Free energy of the spin-½ XXZ model on the triangular lattice at T = 10

The infinite triangular lattice has a site at each integer (x,y). Bonds join sites that differ by (1,0), (0,1) or (1,−1). Each site has Pauli matrices X, Y, Z, and H is the sum of −XᵢXⱼ − YᵢYⱼ − 3 ZᵢZⱼ over bonds. Bound f = −T ln tr e^(−H/T) per site.

Bounds are rounded outwards (lower ones down, upper ones up). Gaps and their scale Δ come from the printed numbers, and Δ is rounded up.

Cover the lattice with copies of a tile of N sites. The product of their Gibbs states gives Nf ≤ −T ln tr e^(−H_tile/T) + ⟨cut bonds⟩ (Gibbs–Bogoliubov). For a lower bound, put bonds related by H's symmetries in one class, and divide each coupling in the tile by the share of its class that the tiles keep. H is then the mean of that tiling's symmetric images, and as f is concave in H, Nf is at least the scaled tile's free energy.

The tile 1 = (0,−1), 2 = (0,0), repeated by (1,0) and (0,2), has these levels, with Sᶻ = ΣZᵢ/2.
Sᶻ = 0: on ↑↓, ↓↑, [3, −2; −2, 3] gives 1, 5
Sᶻ = ±1: −3
The trace is 2e^(3/10) + e^(−1/10) + e^(−1/2) ≈ 4.2111, and the cut bonds average zero, so f ≤ −7.1886. Scaling 1–2 by 6 makes the trace 2e^(9/5) + e^(−3/5) + e^(−3) ≈ 12.6979, so f ≥ −12.7072.

The tile 1 = (0,0), 2 = (1,0), 3 = (0,1), repeated by (3,0) and (1,1), has these levels.
Sᶻ = ±1/2: on ↑↑↓, ↑↓↑, ↓↑↑, [3, −2, −2; −2, 3, −2; −2, −2, 3] gives −1, 5 (×2)
Sᶻ = ±3/2: −9
The trace is 2e^(9/10) + 2e^(1/10) + 4e^(−1/2) ≈ 9.5557, so f ≤ −7.5237. Scaling 1–2, 1–3, 2–3 by 3 makes the trace 2e^(27/10) + 2e^(3/10) + 4e^(−3/2) ≈ 33.352, so f ≥ −11.6904.

The tile 1 = (0,−1), 2 = (1,−1), 3 = (−1,0), 4 = (0,0), repeated by (2,0) and (0,2), has these levels.
Sᶻ = 0: on ↑↑↓↓, ↑↓↑↓, ↑↓↓↑, ↓↑↑↓, ↓↑↓↑, ↓↓↑↑, [3, 0, −2, −2, −2, 0; 0, 3, −2, −2, 0, −2; −2, −2, 9, 0, −2, −2; −2, −2, 0, 9, −2, −2; −2, 0, −2, −2, 3, 0; 0, −2, −2, −2, 0, 3] gives 5 − 4√3, 1, 5 (×2), 9, 5 + 4√3
Sᶻ = ±1: on ↑↑↑↓, ↑↑↓↑, ↑↓↑↑, ↓↑↑↑, [3, −2, −2, −2; −2, −3, 0, −2; −2, 0, −3, −2; −2, −2, −2, 3] gives −1 − 2√5, −3, −1 + 2√5, 5
Sᶻ = ±2: −15
The trace is 2e^(3/2) + 2e^(0.55) + 2e^(3/10) + e^(0.19) + e^(−1/10) + … ≈ 21.787, so f ≤ −7.7032. Scaling 1–2, 1–3, 1–4, 2–4, 3–4 by 12/5 makes the trace 2e^(18/5) + 2e^(1.31) + 2e^(0.72) + e^(0.46) + e^(−0.24) + … ≈ 89.364, so f ≥ −11.2318.

These are the bounds from the most compact tiles found, with times that leave out that search.
N | bonds kept | f ≥ | f ≤ | time
2 | 1 of 6 | −12.7072 | −7.1886 | 0.01 s
3 | 3 of 9 | −11.6904 | −7.5237 | 0.01 s
4 | 5 of 12 | −11.2318 | −7.7032 | 0.01 s
5 | 7 of 15 | −10.9738 | −7.8126 | 0.02 s
6 | 9 of 18 | −10.8091 | −7.8861 | 0.03 s
7 | 12 of 21 | −10.5884 | −8.0679 | 0.03 s
8 | 14 of 24 | −10.5297 | −8.0937 | 0.05 s
9 | 16 of 27 | −10.4854 | −8.1138 | 0.09 s
10 | 19 of 30 | −10.3593 | −8.2212 | 0.2 s
11 | 21 of 33 | −10.3408 | −8.2263 | 0.7 s
12 | 24 of 36 | −10.2586 | −8.3099 | 2 s

Now order the sites by y, then x. Give each a shield, a few earlier sites, and let h be its bonds to earlier sites. By strong subadditivity, f is at least the mean over sites of ⟨h⟩ − T[S(site and shield) − S(shield)]. Each term alone is at least −T ln λmax(R), where R is e^(−h/T) traced over the site.
(0,0) has the earlier neighbours (−1,0), (1,−1), (0,−1), and R has eigenvalues 2.106 (×4), 2.208 (×2), 2.905 (×2). Its shield then grows by (2,−1), (3,−1), (−2,0).
So −10 ln(2.905) gives f ≥ −10.67. The Markov entropy decomposition instead minimizes that mean over density matrices that agree wherever their images under H's symmetries overlap, with shields grown to k sites. Its gap to the best tiling's f ≤ −8.3099 is given relative to Δ = 2.64, the most that the best lower bound lets f lie below −T ln 2.
k | unknown averages | f ≥ | gap/Δ | time
3 | 11 | −9.9352 | 62% | 0.08 s
4 | 57 | −9.6912 | 52% | 0.2 s
5 | 248 | −9.6543 | 51% | 1 s
6 | 823 | −9.5616 | 47% | 12 s

These are some uncertified averages in the density matrices that attain those bounds, with a dash where none of them holds the sites.
average | k = 3 | k = 4 | k = 6
⟨XX⟩ on (0,0), (1,0) | 0.027 | 0.030 | 0.028
⟨ZZ⟩ on (0,0), (1,0) | 0.692 | 0.709 | 0.723
⟨ZZ⟩ on (0,0), (2,−1) | 0.968 | 0.721 | 0.685
⟨ZZ⟩ on (−1,0), (2,−1) | – | 0.831 | 0.722
⟨ZZ⟩ on (0,−1), (2,−1) | – | 0.869 | 0.683

For comparison, the high-temperature series −T ln 2 − (33/2)T⁻¹ − 49T⁻² − (413/4)T⁻³ is no bound. It is set beside the bounds on f here.
T | k = 5 ≥ | tiles ≤ | series
40 | −28.179 | −28.017 | −28.171
20 | −14.895 | −14.480 | −14.823
10 | −9.655 | −8.309 | −9.175
5 | −9.009 | −6.417 | −9.552
5/2 | −9.001 | −6.146 | −22.781